Delsarte–Yudin and Cohn–Woo three-point bounds for 39 axes on ℝP⁶ with the Gaussian core exp(−4r²)

N = 39 undirected axes in ℝ⁷ act as classical particles. Two at an angle θ have the distance r = sin θ. The energy E sums exp(−4r²) over all 741 pairs, and E₀ is its minimum.

Bounds are rounded outwards (lower ones down, upper ones up). The percentages that pairs and triples leave or close come from the printed bounds.

With t = cos²θ, a pair has f(t) = exp(4t − 4). The zonal polynomials of ℝP⁶ are P₁ = (7t − 1)/6, P₂ = (33t² − 18t + 1)/16, P₃ = (143t³ − 143t² + 33t − 1)/32, P₄ = (4199t⁴ − 6188t³ + 2730t² − 364t + 7)/384, … By the addition theorem, each structure factor S_k = 1 + (2/39) Σ_pairs P_k(t) is a sum of squares. For h = Σ c_k P_k,
E = 760.5 c₀ − 19.5 h(1) + Σ_pairs (f − h) + 19.5 Σ_(k≥1) c_k S_k,
so E₀ ≥ 760.5 c₀ − 19.5 h(1) if h ≤ f and c₁, c₂, … ≥ 0.

Where should h touch f? The uniform moments are ⟨t^j⟩ = 1/7, 1/21, 5/231, … If S₁ to S_m vanished, a particle's 38 partners would have Σ t^j = 39⟨t^j⟩ − 1 = 32/7, 6/7, −12/77, … up to j = m. Rule m, the Gauss or Radau quadrature for these sums, puts w partners at each root t of a polynomial. As f's derivatives are nonnegative, its Hermite interpolant there is an h ≤ f. Each has c_k ≥ 0, and proves E₀ ≥ 19.5 Σ w f. The last column is the rule's own 1 + Σ w P_(m+1)(t), which no real configuration can make negative. All entries are calculated from the unrounded t and w.
m | polynomial | t (w) | f(t) | lower bound | S_(m+1)
1 | 133t − 16 | 0.120 (38) | 0.02964 | 21.95 | −0.63
2 | t(16t − 3) | 0 (13.62), 3/16 (24.38) | 0.01832, 0.03877 | 23.2984 | 1.4
At m = 3, 121t² + 102t − 15 has a root outside (0, 1). Rule 2 has S₄ = 1.2, S₅ = 0.57, S₆ = 1.4, S₇ = 0.83, S₈ = 1.0, and nothing negative up to k = 14, so by duality those degrees add nothing.

For an explicit h of degree 2, round the nodes to 0, 0.2, 0.2 (doubled where h is tangent). Calculated unrounded and shown to 6 decimals, f's divided differences are
order 0: 0.018316, 0.040762, 0.040762
order 1: 0.112233, 0.163049
order 2: 0.25408
h = 0.018316 + 0.112233t + 0.25408t(t − 0.2)
= 0.018316 + 0.061417t + 0.25408t²
= 0.039189 + 0.171434 P₁ + 0.12319 P₂.
Here f − h = t(t − 0.2)² f⁽³⁾(ξ)/6 ≥ 0, h(1) = 0.33381 and E₀ ≥ 23.29.

Could real particles follow rule 2? Call its shells A, B. The polynomials ℓ_a = Σ ℓ_ak P_k that are 1 on shell a and 0 on the others are 0.2381 − 4.5714 P₁, 0.7619 + 4.5714 P₁. Sums of their products would be uniform averages, so a pair in shell c, at t, would carry 39 Σ ℓ_ak ℓ_bk P_k(t)/n_k − ℓ_a(1)δ_bc − ℓ_b(1)δ_ac triangles with the other sides a and b, where n_k = 1, 27 counts harmonics. The table uses the unrounded t and ℓ.
ab on c | Gram determinant (best signs) | count
AA on A | 1 | 5.847
AB on A | 0.813 | 6.772
BB on A | 0.625 | 17.608
AA on B | 0.813 | 3.783
AB on B | 0.625 | 9.836
BB on B | 0.6 | 13.545
The counts aren't all integers.

For three distinct particles x, y, z let u = x·y, v = x·z, p = y·z − uv and q = (1 − u²)(1 − v²). The zonal polynomials of the azimuths about x become Q₀ = 1, Q₁ = p, Q₂ = (6p² − q)/5, Q₃ = (8p³ − 3pq)/5, Q₄ = (80p⁴ − 48p²q + 3q²)/35, Q₅ = (24p⁵ − 20p³q + 3pq²)/7, … Averaged over triples, for i, j of the parity of k, M_k[i, j] = 37⟨u^i v^j Q_k⟩ + ⟨u^(i+j) (1 − u²)^k⟩ is positive semidefinite, by the same addition theorem, and the Gram determinant requires q ≥ p². A semidefinite program adds this up to total degree D, and interval arithmetic verifies its bound (D = 20 lost precision and is left out).
D | moments | nearest shells t (w) with w > 0.06, uncertified | lower bound | seconds
8 | 14 | 0 (13.6), 0.19 (24.4) | no gain | 0.08
12 | 33 | 0 (13.6), 0.19 (24.4) | no gain | 0.1
16 | 63 | 0 (13.6), 0.19 (24.4) | no gain | 0.4

The best of 1000 numerical descents has, numerically, 5 kinds of site (18 + 9 + 6 + 3 + 3), with t from 9×10⁻⁵ to 0.260. Its verified energy gives 23.2984 ≤ E₀ ≤ 23.3966. Random positions average 32.686, so the correlation energy (the amount that the upper bound saves) is 9.289. Pairs alone leave 1.1% of the correlation energy. Triples close 0% of that at D = 8, 0% at D = 12 and 0% at D = 16, leaving 1.1%.